Ising network of six spins with a mode that reaches two spins

With Pauli matrices X, Y, Z, and no cut-off on the quanta, whose energy is the unit,
H = h + a†a + gV(a + a†), g = 0.5,
h = 0.25(X₁ + X₂ + X₃ + X₄ + X₅ + X₆) − 0.25(Z₁Z₂ + Z₂Z₃ + Z₂Z₅ + Z₃Z₄ + Z₃Z₅ + Z₃Z₆ + Z₄Z₅ + Z₄Z₆ + Z₅Z₆),
V = X₃ + X₆.
Enclose the lowest energy E.

Bounds are rounded outwards (lower ones down, upper ones up). Gaps come from the printed numbers.

h has the lowest level −2.5554. With |A|² = A†A, dropping |a + gV|² leaves h − 0.25V² ≥ −3.239, where
V² = 2 + 2X₃X₆.
The bound ignores the commutators
C = [h, V] = −0.5i(Z₂Y₃ + Y₃Z₄ + Y₃Z₅ + Y₃Z₆ + Z₃Y₆ + Z₄Y₆ + Z₅Y₆),
D = [V, C] = Z₂Z₃ + Z₃Z₄ + Z₃Z₅ + Z₄Z₆ + Z₅Z₆ − 2(Y₃Y₆ − Z₃Z₆),
C†C = 1.75 + 0.5(Z₂Z₄ + Z₂Z₅ + Z₂Z₆ + Z₃Z₄ + Z₃Z₅ + X₃X₆ + Z₄Z₆ + Z₅Z₆) + Y₃Y₆ + Z₄Z₅ + 0.5(Z₂Y₃Z₄Y₆ + Z₂Y₃Z₅Y₆) + Y₃Z₄Z₅Y₆.

Eigenstates have ⟨[H, Va]⟩ = ⟨(C − V)a − gV²⟩ = 0. Adding cg times this and its adjoint turns the square into |a + g(1 − c)V − gcC|², and leaves h − g²[(1 + c²)V² − c(1 − c)D + c²C†C]. Its lowest level, a lower bound on E for any c, is at least −3.130 at c = 0.1, −3.104 at 0.15, −3.098 at 0.2, −3.109 at 0.25 and −3.138 at 0.3 (near the best of eleven values tried, 20 ms in all). For c = 0.2 the operator is
h − 0.26V² + 0.04D − 0.01C†C = −0.5375 + 0.25(X₁ + X₂ + X₃ + X₄ + X₅ + X₆) − 0.25Z₁Z₂ − 0.21Z₂Z₃ − 0.005(Z₂Z₄ + Z₂Z₆) − 0.255Z₂Z₅ − 0.215(Z₃Z₄ + Z₃Z₅ + Z₄Z₆ + Z₅Z₆) − 0.525X₃X₆ − 0.09Y₃Y₆ − 0.17Z₃Z₆ − 0.26Z₄Z₅ − 0.005(Z₂Y₃Z₄Y₆ + Z₂Y₃Z₅Y₆) − 0.01Y₃Z₄Z₅Y₆.

The adiabatic bound works with the coordinate q = (a + a†)/2 instead. The zero-point energy of an oscillator of frequency κ gives a†a ≥ (1 − κ²)q² − (1 − κ)/2, and what is left can be minimized at each q. The lowest level of h + qV is concave in q, so it lies above its chords, and its slope is at most 2 in size. At q = −1.2, −1, …, 1.2 it is at least −3.431, −3.117, −2.843, −2.631, −2.504, −2.478, −2.556, −2.728, −2.974, −3.27, −3.599, −3.949, −4.311. With κ = 0.3 the worst piece is −2.199 − 1.75q + 0.91q² − 0.35, at q ≈ 0.962, so E ≥ −3.391. A finer and wider grid gives −3.389 at κ = 0.25, and a coherent state at q = 0.85 gives E ≤ −2.961.

Ritz gives −2.832 with 1 quantum, −2.952 with 2, −3.0161 with 4 and −3.0208052 with 8. From below, E ≥ x if every 64×64 pivot Fₙ = h + n − x − (n + 1)g²VFₙ₊₁⁻¹V is positive, where a completed square shows Fₙ ≥ n/2 for large n. With that and Ritz at 18 quanta, E is in [−3.0208076, −3.0208075] (0.1 s). Relative to the shift from h's level (≈ 0.465) the gaps are 47% (square), 17% (commutator) and 79% (adiabatic).

uncertified means | h | V² | D | C†C
lowest level at c = 0 | −2.46 | 3.10 | 5.93 | 4.57
at c = 0.2 | −2.40 | 3.26 | 4.84 | 4.51
Ritz state, with ⟨a†a⟩ ≈ 0.63 | −2.28 | 3.34 | 3.68 | 4.64

As g varies, with the lower bounds on the left:
g | square | commutator (c) | adiabatic (κ) | E | coherent state
0.125 | −2.592 | −2.581 (0.2) | −2.657 (0.88) | [−2.574, −2.573] | −2.562
0.25 | −2.707 | −2.664 (0.2) | −2.810 (0.7) | [−2.635, −2.634] | −2.591
0.375 | −2.915 | −2.823 (0.2) | −3.039 (0.45) | [−2.765, −2.764] | −2.689
0.5 | −3.239 | −3.098 (0.2) | −3.389 (0.25) | [−3.021, −3.020] | −2.961
0.75 | −4.297 | −4.138 (0.1) | −4.538 (0.1) | [−4.081, −4.080] | −4.065
1 | −5.932 | −5.808 (0.05) | −6.246 (0.05) | [−5.766, −5.765] | −5.760